An electron in a hexagonal nanocrystal with 19 facets

In nm, the crystal is cut out by x ≤ 5, z ≤ 9, x − z ≤ 7 and x + z ≤ 10, with their images under rotations by 60° about z. Bound the lowest eigenvalue λ of the continuum −∇² with hard walls, and the confinement energy 38.1λ/m meV for an effective mass of m = 0.067 electron masses.

Bounds are rounded outwards (lower ones down, upper ones up). Gaps, percentages and energies in meV come from the printed bounds.

facet | copies | corners | area | distance from (0, 0, 3/2) | copies×area/distance
x = 5 | 6 | (5, −5√3/3, −2), (5, 5√3/3, −2), (5, 5√3/3, 5), (5, −5√3/3, 5) | 70√3/3 | 5 | 28√3
z = 9 | 1 | (−1, −√3/3, 9), (0, −2√3/3, 9), (1, −√3/3, 9), (1, √3/3, 9), (0, 2√3/3, 9), (−1, √3/3, 9) | 2√3 | 15/2 | 4√3/15
x − z = 7 | 6 | (0, 0, −7), (5, 5√3/3, −2), (5, −5√3/3, −2) | 25√6/3 | 17√2/4 | 200√3/17
x + z = 10 | 6 | (5, −5√3/3, 5), (5, 5√3/3, 5), (1, √3/3, 9), (1, −√3/3, 9) | 8√6 | 17√2/4 | 192√3/17

The volume is 700√3/3 + 5√3 + 425√3/3 + 136√3 = 516√3, and a ball of that volume has a lower level (Faber–Krahn), so λ ≥ 0.2764. A trial state that is constant on scaled copies of the surface gives λ ≤ π²Σ(area/distance)/(3×volume) ≈ π²×88.898/(3×893.74), at most 0.3273.

The section at height z has the area S = 98√3 + 28√3 z + 2√3 z² for −7 ≤ z ≤ −2, 50√3 for −2 ≤ z ≤ 5 and 200√3 − 40√3 z + 2√3 z² for 5 ≤ z ≤ 9. By Faber–Krahn in the plane it costs at least V = (2.4048255…)²π/S, so the lowest level of −f″ + Vf is a lower bound. With each slab's least V, integrate −f″ + Vf = 0.266f downwards from f(9) = 0:

down to z | largest S | V ≥ | −f′/f
8 | 13.86 | 1.31 | 1.33
7 | 31.18 | 0.582 | 0.732
6 | 55.43 | 0.327 | 0.461
5 | 86.60 | 0.209 | 0.274
4 | 86.60 | 0.209 | 0.169
3 | 86.60 | 0.209 | 0.094
2 | 86.60 | 0.209 | 0.033
1 | 86.60 | 0.209 | −0.024
0 | 86.60 | 0.209 | −0.084
−1 | 86.60 | 0.209 | −0.156
−2 | 86.60 | 0.209 | −0.254
−3 | 86.60 | 0.209 | −0.422
−4 | 55.43 | 0.327 | −0.617
−5 | 31.18 | 0.582 | −0.750
−6 | 13.86 | 1.31 | 0.086
−7 | 3.464 | 5.24 | 2.18

With no node, λ ≥ 0.266. Among states even under x → −x and y → −y, Liu's Crouzeix–Raviart bound (11604 faces) puts the first two levels above 0.271 and 0.452. Given the second, Lehmann–Goerisch turns each Ritz upper bound into a lower one, here with polynomials on 44 tetrahedra:

degree | functions | lower | upper | gap/upper | time
2 | 48 | 0.275 | 0.304 | 9.5% | 10 ms
3 | 173 | 0.2926 | 0.2937 | 0.37% | 30 ms
4 | 424 | 0.29316 | 0.29345 | 0.099% | 50 ms
6 | 1480 | 0.293337 | 0.293379 | 0.014% | 0.3 s

With 0.293337 ≤ λ ≤ 0.293379, the energy is 166.808 to 166.832 meV, of which Faber–Krahn proves 94% and the slices 91%. The lowest level that is odd under x → −x lies in [0.6370, 0.6396], by the same method, so it is 195.4 to 197.0 meV higher.